Local energies for the spin-1 XXZ model on the complete bipartite graph of 2 + 3 sites

The bonds ⟨ij⟩ are 1–3, 1–4, 1–5, 2–3, 2–4, 2–5. H = Σ J [SᵢˣSⱼˣ + SᵢʸSⱼʸ + Δ SᵢᶻSⱼᶻ], in the sector whose total Sᶻ is N below its maximum. Enclose the lowest eigenvalue E₀ for
  (a) N = 5; J = 2; Δ = 1/2
  (b) N = 5; J = 2; Δ = 0

Bounds are rounded outwards (lower ones down, upper ones up). Percentages come from the rounded numbers as printed.

(a) Turn sites 1 and 2 by π about z, which reverses the sign of the transverse terms (Marshall). Label each site by its number m of steps down from Sᶻ = 1, and write each coefficient as ψ times the root of the product of the binomial coefficients C(2, m). No off-diagonal element is positive, so by Perron–Frobenius some ground state is nonnegative and has every symmetry. Up to the site permutations (3 4 5), (1 2) and (3 4), and flipping all spins, the amplitudes (with their weights) are ψ₁ on 22100 (12), ψ₂ on 21200 (24), ψ₃ on 21110 (96), ψ₄ on 20210 (24), ψ₅ on 20111 (16), ψ₆ on 11210 (48), ψ₇ on 11111 (32). The weight w counts the configurations that share an amplitude, times that product. H is symmetric for the squared norm Σ wψ², and ⟨H⟩ = Σ wψ(Hψ)/Σ wψ². On the amplitudes, H acts as
  (Hψ)₁ = −4ψ₁ − 4ψ₂ − 16ψ₃
  (Hψ)₂ = −2ψ₁ − ψ₂ − 4ψ₄ − 8ψ₆
  (Hψ)₃ = −2ψ₁ − ψ₃ − 2ψ₄ − 2ψ₅ − 4ψ₆ − 4ψ₇
  (Hψ)₄ = −4ψ₂ − 8ψ₃
  (Hψ)₅ = −12ψ₃
  (Hψ)₆ = −4ψ₂ − 8ψ₃
  (Hψ)₇ = −12ψ₃
The row sums are −24, −15, −15, −12, −12, −12, −12, so E₀ ≥ −24 (Gershgorin).

For any positive ψ, the lowest level is a weighted average of the entry-by-entry ratios Hψ/ψ, as the overlap of ψ with that nonnegative ground state shows. So the least ratio is a lower bound (Barta), while ⟨H⟩ is an upper bound. ψ = (5, 3, 3, 3, 3, 3, 3) gives Hψ = (−80, −49, −49, −36, −36, −36, −36), with ratios of about −16, −16.33, −16.33, −12, −12, −12, −12. The least gives E₀ ≥ −49/3 ≥ −16.3334, and ⟨H⟩ = (−4800 − 3528 − 14112 − 2592 − 1728 − 5184 − 3456)/(300 + 216 + 864 + 216 + 144 + 432 + 288) = −590/41 ≤ −14.3902.

ψ = (11, 6, 6, 5, 5, 5, 5) gives Hψ = (−164, −88, −88, −72, −72, −72, −72), with ratios of about −14.91, −14.67, −14.67, −14.4, −14.4, −14.4, −14.4. The least gives E₀ ≥ −164/11 ≥ −14.9091, and ⟨H⟩ = (−21648 − 12672 − 50688 − 8640 − 5760 − 17280 − 11520)/(1452 + 864 + 3456 + 600 + 400 + 1200 + 800) ≤ −14.6155.

ψ = (74, 39, 39, 32, 32, 32, 32) gives Hψ = (−1076, −571, −571, −468, −468, −468, −468), with ratios of about −14.54, −14.64, −14.64, −14.625, −14.625, −14.625, −14.625. The least gives E₀ ≥ −571/39 ≥ −14.6411, and ⟨H⟩ = (−955488 − 534456 − 2137824 − 359424 − 239616 − 718848 − 479232)/(65712 + 36504 + 146016 + 24576 + 16384 + 49152 + 32768) ≤ −14.6179.

Hence −14.6411 ≤ E₀ ≤ −14.6179, a gap of 0.22% of the trial energy's depth below the best unsymmetrized configuration (at −4). Numerically (uncertified) E₀ ≈ −14.6180, so the lower bound has over 99% of the slack.

(b) Now
  (Hψ)₁ = −4ψ₂ − 16ψ₃
  (Hψ)₂ = −2ψ₁ − 4ψ₄ − 8ψ₆
  (Hψ)₃ = −2ψ₁ − 2ψ₄ − 2ψ₅ − 4ψ₆ − 4ψ₇
  (Hψ)₄ = −4ψ₂ − 8ψ₃
  (Hψ)₅ = −12ψ₃
  (Hψ)₆ = −4ψ₂ − 8ψ₃
  (Hψ)₇ = −12ψ₃
The row sums are −20, −14, −14, −12, −12, −12, −12, so E₀ ≥ −20.

ψ = (3, 2, 2, 2, 2, 2, 2) gives Hψ = (−40, −30, −30, −24, −24, −24, −24), with ratios of about −13.33, −15, −15, −12, −12, −12, −12. The least gives E₀ ≥ −15, and ⟨H⟩ = (−1440 − 1440 − 5760 − 1152 − 768 − 2304 − 1536)/(108 + 96 + 384 + 96 + 64 + 192 + 128) = −1200/89 ≤ −13.4831.

ψ = (12, 8, 8, 7, 7, 7, 7) gives Hψ = (−160, −108, −108, −96, −96, −96, −96), with ratios of about −13.33, −13.5, −13.5, −13.71, −13.71, −13.71, −13.71. The least gives E₀ ≥ −96/7 ≥ −13.7143, and ⟨H⟩ = (−23040 − 20736 − 82944 − 16128 − 10752 − 32256 − 21504)/(1728 + 1536 + 6144 + 1176 + 784 + 2352 + 1568) = −8640/637 ≤ −13.5635.

ψ = (90, 61, 61, 54, 54, 54, 54) gives Hψ = (−1220, −828, −828, −732, −732, −732, −732), with ratios of about −13.56, −13.57, −13.57, −13.56, −13.56, −13.56, −13.56. The least gives E₀ ≥ −828/61 ≥ −13.5738, and ⟨H⟩ = (−1317600 − 1212192 − 4848768 − 948672 − 632448 − 1897344 − 1264896)/(97200 + 89304 + 357216 + 69984 + 46656 + 139968 + 93312) ≤ −13.5646.

Hence −13.5738 ≤ E₀ ≤ −13.5646, a gap of 0.068% of the trial energy's depth below the best unsymmetrized configuration (at 0). Numerically E₀ ≈ −13.56466, so the lower bound has over 99% of the slack.